Moment hierarchy for the mixed-field Ising model on a modulated square-octagon lattice, J = (0.8, 0.6, 1, −1), g = 2, h = 1

Spins 1/2 with Pauli matrices X, Y, Z sit on an infinite square-octagon lattice with a periodic pattern of couplings. Its 2D cell has four sites (A1, A2, B, C), and C(−1,0) is C shifted by (−1,0) cells. Each cell's six bonds form four symmetry classes:
class 1, J₁ = 0.8: A1–B, A2–B (making three-site paths)
class 2, J₂ = 0.6: B–C(−1,0) (making dimers)
class 3, J₃ = 1: A1–C, A2–C (making three-site paths)
class 4, J₄ = −1: A1–A2(0,1) (making dimers)
H = Σ J ZᵢZⱼ − h Σ Xᵢ − g Σ Zᵢ counts each bond once, with g = 2 and h = 1. Bound the ground-state energy per site, e.

Bounds and proved ranges are rounded outwards (lower ends down, upper ends up). Gaps and percentages come from the printed numbers.

Let z₁, z₂, z₃, z₄ be the means of ⟨ZZ⟩ over each class, x(A), x(B), x(C) those of ⟨X⟩ over each letter's sites and m(A), m(B), m(C) those of ⟨Z⟩ over each letter's sites. Then e = 0.4 z₁ + 0.15 z₂ + 0.5 z₃ − 0.25 z₄ − 0.5 x(A) − 0.25 x(B) − 0.25 x(C) − m(A) − 0.5 m(B) − 0.5 m(C). Squares give a first bound. Products are symmetrized, so that anticommuting strings cancel, and a string outside H is bounded by ±1.
Call A1 site 0 and B, C, A2(0,1) sites 1 to 3, with T₁ = Z₀Z₁, T₂ = Z₀Z₂, T₃ = Z₀Z₃, T₄ = X₀ and T₅ = Z₀. For V = −1.62 − 0.26 T₁ − 0.4 T₂ + 0.36 T₃ + 0.83 T₄ + T₅,
  0 ≤ V² = 2.6244 + 0.8424 T₁ + 1.296 T₂ − 1.1664 T₃ − 2.6892 T₄ − 3.24 T₅ + 0.0676 T₁² + 0.208 T₁T₂ − 0.1872 T₁T₃ − 0.4316 T₁T₄ − 0.52 T₁T₅ + 0.16 T₂² − 0.288 T₂T₃ − 0.664 T₂T₄ − 0.8 T₂T₅ + 0.1296 T₃² + 0.5976 T₃T₄ + 0.72 T₃T₅ + 0.6889 T₄² + 1.66 T₄T₅ + T₅².
On average T₁ = z₁, T₂ = z₃, T₃ = z₄, T₄ = x(A), T₅ = m(A), T₁² = 1, T₁T₂ ≤ 1, T₁T₃ ≥ −1, T₁T₄ = 0, T₁T₅ = m(B), T₂² = 1, T₂T₃ ≥ −1, T₂T₄ = 0, T₂T₅ = m(C), T₃² = 1, T₃T₄ = 0, T₃T₅ = m(A), T₄² = 1, T₄T₅ = 0 and T₅² = 1, so 0.8424 z₁ + 1.296 z₃ − 1.1664 z₄ − 2.6892 x(A) − 2.52 m(A) − 0.52 m(B) − 0.8 m(C) ≥ −5.3537.
Call B site 0 and A1, A2, C(−1,0) sites 1 to 3, with T₁ = Z₀Z₁+Z₀Z₂, T₂ = Z₀Z₃, T₃ = X₀ and T₄ = Z₀. For V = −1.17 − 0.39 T₁ − 0.21 T₂ + 0.73 T₃ + T₄,
  0 ≤ V² = 1.3689 + 0.9126 T₁ + 0.4914 T₂ − 1.7082 T₃ − 2.34 T₄ + 0.1521 T₁² + 0.1638 T₁T₂ − 0.5694 T₁T₃ − 0.78 T₁T₄ + 0.0441 T₂² − 0.3066 T₂T₃ − 0.42 T₂T₄ + 0.5329 T₃² + 1.46 T₃T₄ + T₄².
On average T₁ = 2z₁, T₂ = z₂, T₃ = x(B), T₄ = m(B), T₁² ≤ 4, T₁T₂ ≤ 2, T₁T₃ = 0, T₁T₄ = 2m(A), T₂² = 1, T₂T₃ = 0, T₂T₄ = m(C), T₃² = 1, T₃T₄ = 0 and T₄² = 1, so 1.8252 z₁ + 0.4914 z₂ − 1.7082 x(B) − 1.56 m(A) − 2.34 m(B) − 0.42 m(C) ≥ −3.8819.
Call C site 0 and B(1,0), A1, A2 sites 1 to 3, with T₁ = Z₀Z₁, T₂ = Z₀Z₂+Z₀Z₃, T₃ = X₀ and T₄ = Z₀. For V = −1.32 − 0.22 T₁ − 0.49 T₂ + 0.87 T₃ + T₄,
  0 ≤ V² = 1.7424 + 0.5808 T₁ + 1.2936 T₂ − 2.2968 T₃ − 2.64 T₄ + 0.0484 T₁² + 0.2156 T₁T₂ − 0.3828 T₁T₃ − 0.44 T₁T₄ + 0.2401 T₂² − 0.8526 T₂T₃ − 0.98 T₂T₄ + 0.7569 T₃² + 1.74 T₃T₄ + T₄².
On average T₁ = z₂, T₂ = 2z₃, T₃ = x(C), T₄ = m(C), T₁² = 1, T₁T₂ ≤ 2, T₁T₃ = 0, T₁T₄ = m(B), T₂² ≤ 4, T₂T₃ = 0, T₂T₄ = 2m(A), T₃² = 1, T₃T₄ = 0 and T₄² = 1, so 0.5808 z₂ + 2.5872 z₃ − 2.2968 x(C) − 1.96 m(A) − 0.44 m(B) − 2.64 m(C) ≥ −4.9393.
Multiplying by 0.1859, 0.1464 and 0.1088 and adding gives e ≥ −2.10096 + R, with the remainder R = −0.02382 z₁ + 0.01487 z₂ − 0.02242 z₃ − 0.03317 z₄ − 0.00008 x(A) + 0.00009 x(B) − 0.00011 x(C) − 0.0899 m(A) − 0.01289 m(B) − 0.00256 m(C) (rounded away from zero). Since z₁ ≤ 1, z₂ ≥ −1, z₃ ≤ 1, z₄ ≤ 1, x(A) ≤ 1, x(B) ≥ −1, x(C) ≤ 1, m(A) ≤ 1, m(B) ≤ 1 and m(C) ≤ 1, R ≥ −0.19991. So e ≥ −2.3009.

Any state bounds e from above. These repeat a unit along the given cell vectors, perhaps with commuting or disjoint gates on top, so that interval arithmetic can evaluate them on the infinite lattice.
optimized unit | repeated by | e ≤
four unentangled spins | (1,0) (0,1) | −1.8640
four spins with 6 commuting gates exp(−iθSᶻSᶻ), one a bond, in local axes | (1,0) (0,1) | −1.8929
one 16-site cluster | (2,0) (1,−2) | −1.8790
one 16-site cluster joined by four 4-site gates | (2,−2) (1,1) | −1.8954

The matrix ⟨P†Q⟩ over any list of operators is positive semidefinite in every state. A ground state averaged over symmetries keeps its energy, so entries can be equated under translations and 2 point operations, and many vanish or coincide by spin symmetries and time reversal. Optimizing over the remaining entries, or moments, is a semidefinite program, whose dual certificate is verified in interval arithmetic. Lists are centred on A1, B and C, with 1 included, and reach is the sum of an operator's sites' distances from the centre, in bonds. For example, with A1, B, C, A2(0,1) as sites 0 to 3, the matrix's real part includes
P \ Q | Z₀ | Z₁ | Z₂ | Z₃ | iY₀
Z₀ | 1 | z₁ | z₃ | z₄ | x(A)
Z₁ | z₁ | 1 | ⟨Z₁Z₂⟩ | ⟨Z₁Z₃⟩ | 0
Z₂ | z₃ | ⟨Z₁Z₂⟩ | 1 | ⟨Z₂Z₃⟩ | 0
Z₃ | z₄ | ⟨Z₁Z₃⟩ | ⟨Z₂Z₃⟩ | 1 | 0
iY₀ | x(A) | 0 | 0 | 0 | 1

rung | operators added (how many at each centre) | moments | e ≥ | relative gap to −1.8954 | seconds
1 | X, Y, Z to reach 1 (12+12+12); H's own bond strings to reach 1 (3+3+3) | 73 | −1.9144 | 1.0% | <0.1
2 | X, Y, Z to reach 3 (51+51+51); H's own bond strings to reach 3 (9+9+9) | 539 | −1.9025 | 0.37% | 0.2
3 | other Pauli strings on bonds to reach 1 (24+24+24) | 1297 | −1.8969 | 0.079% | 1
4 | X, Y, Z to reach 4 (84+84+84); H's own bond strings to reach 7 (33+33+33); other Pauli strings on bonds to reach 3 (72+72+72) | 4396 | −1.8964 | 0.053% | 25

Starting from rung 3's −1.8969, each group of operators is either dropped or extended by one shell, and the extensions' gains were used to choose rung 4:
operators | e ≥ if dropped | next reach (how many) | moments | e ≥ if extended
X, Y, Z | −1.9019 | 4 (84+84+84) | 2023 | −1.8968
H's own bond strings | −1.8972 | 5 (18+18+18) | 1580 | −1.8969
other Pauli strings on bonds | −1.9025 | 3 (72+72+72) | 2781 | −1.8965
Dropping other Pauli strings on bonds costs most, 0.0056 or 373% of that rung's gap. Of the extensions that were run, that of other Pauli strings on bonds gains most, 0.0004 or 27% of that rung's gap.

Rung 4 raises the −2.3009 worked out above to −1.8964, with a separate certificate that isn't printed. So −1.8964 ≤ e ≤ −1.8954. Diagonalizing 16 sites with periods (2,0) (0,2) gives an uncertified −1.8961. Minimizing and maximizing a mean under rung 3 and e ≤ −1.8954 bounds it too.
symmetry-averaged mean | rung 4, uncertified | best trial state | proved range
z₁ | 0.350 | 0.360 | 0.249 to 0.437
z₂ | −0.261 | −0.253 | −0.342 to −0.183
z₃ | −0.127 | −0.126 | not run
z₄ | 0.822 | 0.824 | not run
x(A) | 0.414 | 0.410 | not run
x(B) | 0.859 | 0.860 | not run
x(C) | 0.947 | 0.950 | not run
m(A) | 0.893 | 0.898 | not run
m(B) | 0.428 | 0.433 | not run
m(C) | −0.074 | −0.078 | −0.183 to 0.039
ZZ on A1–A2 (2 steps) | 0.806 | not run | 0.748 to 0.852
ZZ on A1–B(1,0) (2 steps) | 0.403 | not run | 0.316 to 0.488
ZZ on A1–A1(1,0) (3 steps) | 0.793 | not run | 0.708 to 0.845
ZZ on A1–A1(0,1) (3 steps) | 0.802 | not run | not run
ZZ on A1–A2(1,1) (4 steps) | 0.794 | not run | not run

At other values of g, rung 3 and a state with commuting gates, its repeating unit and angles chosen afresh for each row, give these bounds, beside some of the rung's uncertified means:
g | e ≥ | e ≤ | relative gap | m(A) | m(B) | m(C) | ZZ on A1–A2
0.5 | −1.5136 | −1.5048 | 0.58% | 0.04 | 0.04 | 0.02 | 0.82
1 | −1.5452 | −1.5317 | 0.88% | 0.15 | 0.09 | 0.03 | 0.73
1.5 | −1.6643 | −1.6530 | 0.68% | 0.79 | 0.20 | −0.23 | 0.73
2.5 | −2.1965 | −2.1949 | 0.073% | 0.91 | 0.60 | 0.23 | 0.84
3 | −2.5591 | −2.5585 | 0.023% | 0.93 | 0.74 | 0.53 | 0.87
4 | −3.4150 | −3.4149 | 0.0029% | 0.96 | 0.89 | 0.83 | 0.92